Two electrons in Li₃⁷⁺, with neighbouring nuclei 0.4 bohr apart

Nuclei of charges 3, 3 and 3 are fixed with the last two 0.4 bohr from the first, at a right angle. In atomic units and in the continuum, an electron has h = −∇²/2 − Σ Zₖ/rₖ. Bound the lowest level E of H = h₁ + h₂ + 1/r₁₂.

Final and intermediate bounds are rounded outwards (lower ones down, upper ones up). Gaps come from the printed bounds.

1. The united atom. Sharing the kinetic energy and the repulsion as 1/3, 1/3, 1/3 makes H an average of ions of charge 9. Their bare ground state has ⟨r₁₂⟩ = 35/144, so Bazley's projection gives E ≥ −81 + min(144/35, 243/8) = −2691/35 ≥ −76.89.

2. The two lowest levels e₁ and e₂ of h. With K = (κ² − ∇²)/2, each 1/rₖ is K/κ on e^(−κrₖ) and at most K/(2κ) on its K-orthogonal complement (Coulomb Sturmians). In K's inner product their normalized overlap is S = (1 + κd)e^(−κd) at distance d. So h's nth level is at least −κ²/2 if Σ Zₖ + λₙ ≤ 2κ, where λₙ is the nth largest eigenvalue of SₖₗZₗ.
At κ = 6.64, S is at most 0.2568 (d = 0.4) and 0.1112 (d = 0.4√2), and λ₁ is at most the largest row sum with the weights 1, 0.82, 0.82:
nucleus 1: 3 + 4.92·0.2568 ≤ 4.264
nuclei 2 and 3: 3 + (3·0.2568 + 2.46·0.1112)/0.82 ≤ 4.274
As 9 + 4.274 ≤ 2·6.64, e₁ ≥ −6.64²/2 ≥ −22.05.
At κ = 5.76, S, rounded up by less than 0.001, is 0.330 and 0.164, and by interlacing λ₂ is at most the largest absolute row sum after subtracting 0.329 from every S:
nucleus 1: 3·0.671 + 6·0.001 = 2.019
nuclei 2 and 3: 3·0.671 + 3·0.001 + 3·0.166 = 2.514
As 9 + 2.514 ≤ 2·5.76, e₂ ≥ −16.59. Without repulsion, E ≥ −2·22.05 = −44.1.

3. Projecting on the unknown orbital. With Δ = e₂ − e₁, the dipole sum rule limits each coordinate's variance in h's ground state to 1/(2Δ), so ⟨r₁₂⟩ ≤ √(3/Δ) for two electrons in it. Bazley's bound 2e₁ + min(√(Δ/3), Δ) rises with both levels, so their lower bounds may stand in.
E ≥ −2·22.05 + min(√(5.46/3), 5.46) ≥ −42.76.

4. A trial state. Put both electrons in (1 + s)e^(−s) at the centre of charge, with s = 5.7r. Its kinetic energy is (3/14)·5.7², its self-repulsion is (5373/12544)·5.7, and its potential is 5.7·v(s), with v = 1/s − (1/s + 19/14 + 5s/7 + s²/7)e^(−2s).
Charge 3 at distance 0.4√(2/9): s ≤ 1.0749 and v ≥ 0.55512.
Charge 6 at distance 0.4√(5/9): s ≤ 1.6995 and v ≥ 0.46907.
So E ≤ (3/7)·5.7² − 11.4·(3·0.55512 + 6·0.46907) + (5373/12544)·5.7 ≤ −34.70.

Result: −42.76 ≤ E ≤ −34.70. Relative to the trial state's total binding, 34.70, the gaps are 122% (united atom), 27.1% (no repulsion) and 23.2% (sum rule). A Gaussian basis gives e₁ ≈ −19.51 and e₂ ≈ −11.25 (uncertified), with which step 3 would give −37.36.

Second case. Nuclei of charges 3, 3 and 3 are fixed with the last two 0.6 bohr from the first, at a right angle.

1. The united atom. As in the last case.

2. The two lowest levels e₁ and e₂ of h.
At κ = 6.27, S is at most 0.1107 (d = 0.6) and 0.0310 (d = 0.6√2), and λ₁ is at most the largest row sum with the weights 1, 0.78, 0.78:
nucleus 1: 3 + 4.68·0.1107 ≤ 3.519
nuclei 2 and 3: 3 + (3·0.1107 + 2.34·0.0310)/0.78 ≤ 3.519
As 9 + 3.519 ≤ 2·6.27, e₁ ≥ −6.27²/2 ≥ −19.66.
At κ = 5.95, S, rounded up by less than 0.001, is 0.129 and 0.039, and by interlacing λ₂ is at most the largest absolute row sum after subtracting 0.128 from every S:
nucleus 1: 3·0.872 + 6·0.001 = 2.622
nuclei 2 and 3: 3·0.872 + 3·0.001 + 3·0.09 = 2.889
As 9 + 2.889 ≤ 2·5.95, e₂ ≥ −17.71. Without repulsion, E ≥ −2·19.66 = −39.32.

3. Projecting on the unknown orbital.
E ≥ −2·19.66 + min(√(1.95/3), 1.95) ≥ −38.52.

4. A trial state. Put both electrons in (1 + s)e^(−s) at the centre of charge, with s = 4.5r. Its kinetic energy is (3/14)·4.5², its self-repulsion is (5373/12544)·4.5, and its potential is 4.5·v(s), with v = 1/s − (1/s + 19/14 + 5s/7 + s²/7)e^(−2s).
Charge 3 at distance 0.6√(2/9): s ≤ 1.2728 and v ≥ 0.52816.
Charge 6 at distance 0.6√(5/9): s ≤ 2.0125 and v ≥ 0.42776.
So E ≤ (3/7)·4.5² − 9·(3·0.52816 + 6·0.42776) + (5373/12544)·4.5 ≤ −26.75.

Result: −38.52 ≤ E ≤ −26.75. Relative to the trial state's total binding, 26.75, the gaps are 187% (united atom), 47.0% (no repulsion) and 44.0% (sum rule). A Gaussian basis gives e₁ ≈ −15.44 and e₂ ≈ −10.70 (uncertified), with which step 3 would give −29.62.